Bounds on ground-state correlations in the Hubbard model with correlated hopping on the three-leg ladder at n = 2/9

Spin-½ electrons move on an infinite one-dimensional lattice with sites A, B and C in each cell. Each cell's bonds, with the far end's cell offset in brackets, are of three types:
  α (legs): A–A(1), C–C(1), with t = 1, κ = 0.6
  β (legs): B–B(1), with t = 1, κ = 0.6
  γ (rungs): A–B, B–C, with t = 1.5, κ = 0.9
Coordination numbers are 3 for A and C, and 4 for B.

  H = Σ_bonds [−t T_ij + κ(X_ij + X_ji)] + Σ_sites U d_i,

with T_ij = Σ_σ (c†_iσ c_jσ + h.c.), n_i = n_i↑ + n_i↓, d_i = n_i↑ n_i↓ and X_ij = Σ_σ (c†_iσ c_jσ + h.c.) n_i,−σ. Here U = 12. There are n = 2/9 electrons per site, or 2/3 per cell, and e is the ground-state energy per site. What can be proved about ⟨d(B0)⟩ and ⟨n(B0)⟩ and about other local means, in any ground state averaged over the translations and point symmetries of H? Sites are named by position, so B1 is site B of cell 1.

Bounds and proved ranges are rounded outwards (lower ends down, upper ends up). Percentages and ratios come from the printed numbers.

Averaging also over spin rotations changes none of the means bounded here. The state's expectation values (moments) have the given density, and obey four more kinds of constraint. Minimizing and maximizing a mean over all symmetric moments that do so is a semidefinite program, whose dual certifies the range.

Positivity: ⟨O†O⟩ ≥ 0 for every O on one bond, and for all linear combinations of the following. Operators are taken from windows: those of radius 0 to 3, counted in bonds, around the sites A0 A1 hold 2, 6, 12 and 18 sites. The largest supplies c_i; b_i. That of radius 1 supplies S_i; {n_i, n_i²}; c_i c_i; c†_i c_j; c_i c_j; ñ_i c_j; S_i c_j; c†_i c_j c_j; S_i S_j. Here a pair i, j is a bond; ñ_i = n_i − 1; b_iσ = (2n_i,−σ − 1)c_iσ; S is the spin. Adjoints and all spin components are included. These involve 701 moments and give e ≥ −0.8033.

Energy: a ground state lies below every trial state. Uncorrelated sites, filled at random so as to minimize just the on-site terms, have energy 0. A Hartree–Fock state (local spins up to 0.14, a net spin of 0.11 per site) gives e ≤ −0.6746. Matrix-product states of bond dimension 16, 40 and 100 give e ≤ −0.7397, −0.7448 and −0.7457. So the moments' energy is held below −0.7457.

Stationarity: ⟨[H, O]⟩ = 0 for every number-conserving O. A search among O of low degree gave seven independent equations with no new moments, raising the bound to −0.8022. An example follows. We write S_ij = ½ c†_i σ c_j + h.c. (σ being the Pauli matrices) and R_kij = c†_k↑ c†_k↓ (c_i↓ c_j↑ + c_j↓ c_i↑) + h.c.
O = Σ_σ c†_iσ c_jσ − h.c., with i = B0, j = A0, gives after merging equivalent terms
  −3⟨n(A0)⟩ + 3.6⟨d(A0)⟩ + 3⟨n(B0)⟩ − 3.6⟨d(B0)⟩ − 12⟨X(A0,B0)⟩ + 12⟨X(B0,A0)⟩ − 1.5⟨T(A0,C0)⟩ + 0.9⟨X(A0,C0)⟩ − 1.2⟨X(A0,B1)⟩ + 1.2⟨X(B1,A0)⟩ + 0.45⟨n(B0) T(A0,C0)⟩ − 1.8⟨S(B0)·S(A0,C0)⟩ + 0.9⟨R(B0,A0,C0)⟩ − 0.6⟨n(A0) T(B0,A1)⟩ + 2.4⟨S(A0)·S(B0,A1)⟩ − 1.2⟨R(A0,B0,A1)⟩ + 0.6⟨n(B0) T(A0,B1)⟩ − 2.4⟨S(B0)·S(A0,B1)⟩ + 1.2⟨R(B0,A0,B1)⟩ = 0.
Without stationarity, the moments found at the lowest and highest ⟨d(B0)⟩ make it −0.10 and 0.26.

Stability: the state is a ground state of H − μN for some chemical potential μ, so ⟨O†[H − μN, O]⟩ ≥ 0. This is imposed for linear combinations of one-site operators from the window of radius 1. Since μ is unknown, they have to conserve N. For Hermitian O it is the sum rule ⟨[O, [H, O]]⟩ ≥ 0, and with Y_ij = Σ_σ (c†_iσ c_jσ + h.c.)(n_i,−σ − n_j,−σ)²:
  O = d(B0) gives −0.9⟨X(A0,B0)⟩ + 0.3⟨X(B0,A0)⟩ + 0.9⟨Y(A0,B0)⟩ − 0.4⟨X(B0,B1)⟩ + 0.6⟨Y(B0,B1)⟩ ≥ 0;
  O = n(B0) gives 3⟨T(A0,B0)⟩ − 1.8⟨X(A0,B0)⟩ − 1.8⟨X(B0,A0)⟩ + 2⟨T(B0,B1)⟩ − 2.4⟨X(B0,B1)⟩ ≥ 0.

The table has the proved ranges as constraints are added, and then as some are weakened again.
constraints | ⟨d(B0)⟩ | ⟨n(B0)⟩ | seconds
single bonds and energy | 0.0000 to 0.0267 | 0.076 to 0.548 | 0.2
positivity and energy | 0.0000 to 0.0117 | 0.159 to 0.460 | 3
+ stationarity | 0.0000 to 0.0104 | 0.227 to 0.357 | 3
+ stability | 0.0000 to 0.0104 | 0.227 to 0.357 | 3
all four, with the mean-field ceiling −0.6746 | 0.0000 to 0.0226 | 0.161 to 0.380 | 3
no energy ceiling | 0.0000 to 0.2941 | 0.000 to 0.617 | 3
no energy ceiling and no stability | 0.0000 to 0.3304 | 0.000 to 0.664 | 3
For ⟨d(B0)⟩, stationarity narrows the range by 11%. With no ceiling it is 28 times as wide, and there stability cuts 11% of the range. For ⟨n(B0)⟩, stationarity narrows the range by 57%. With no ceiling it is 4.7 times as wide, and there stability cuts 7.1% of the range.

With all constraints, the proved ranges are these, beside uncertified values.
mean | bonds apart | proved range | best trial state | mean field
⟨n(B0)⟩ | 0 | 0.227 to 0.357 | 0.291 | 0.272
⟨n(A0)⟩ | 0 | 0.155 to 0.220 | 0.188 | 0.198
⟨d(B0)⟩ | 0 | 0.0000 to 0.0104 | 0.0005 | 0.0000
⟨d(A0)⟩ | 0 | 0.0000 to 0.0053 | 0.0001 | 0.0000
⟨T(A0,A1)⟩ | 1 | 0.185 to 0.405 | 0.286 | 0.278
⟨T(A0,B0)⟩ | 1 | 0.338 to 0.472 | 0.437 | 0.384
⟨T(B0,B1)⟩ | 1 | 0.333 to 0.565 | 0.409 | 0.315
⟨T(A0,A2)⟩ | 2 | −0.068 to 0.335 | 0.137 | 0.090
⟨S(B0)·S(B1)⟩ | 1 | −0.091 to 0.030 | −0.025 | 0.012
⟨S(A0)·S(A1)⟩ | 1 | −0.035 to 0.015 | −0.006 | 0.005
⟨S(A0)·S(B0)⟩ | 1 | −0.032 to 0.012 | −0.013 | 0.004
⟨S(A0)·S(B1)⟩ | 2 | −0.062 to 0.050 | −0.019 | 0.010
⟨n(A0) n(B0)⟩ | 1 | 0.000 to 0.055 | 0.018 | 0.017
⟨n(B0) n(B1)⟩ | 1 | 0.000 to 0.147 | 0.060 | 0.049
⟨n(A0) n(A1)⟩ | 1 | 0.000 to 0.064 | 0.020 | 0.020
⟨n(A0) n(A2)⟩ | 2 | 0.000 to 0.116 | 0.032 | 0.037

The sign of the spin correlation is left open for ⟨S(B0)·S(B1)⟩, ⟨S(A0)·S(A1)⟩, ⟨S(A0)·S(B0)⟩ and ⟨S(A0)·S(B1)⟩. The ranges prove, for instance, ⟨n(B0)⟩ > ⟨n(A0)⟩. They exclude the mean-field value of ⟨T(B0,B1)⟩. The energy itself is known to 7.6% of the 0.7457 gained over the uncorrelated sites: −0.8022 ≤ e ≤ −0.7457.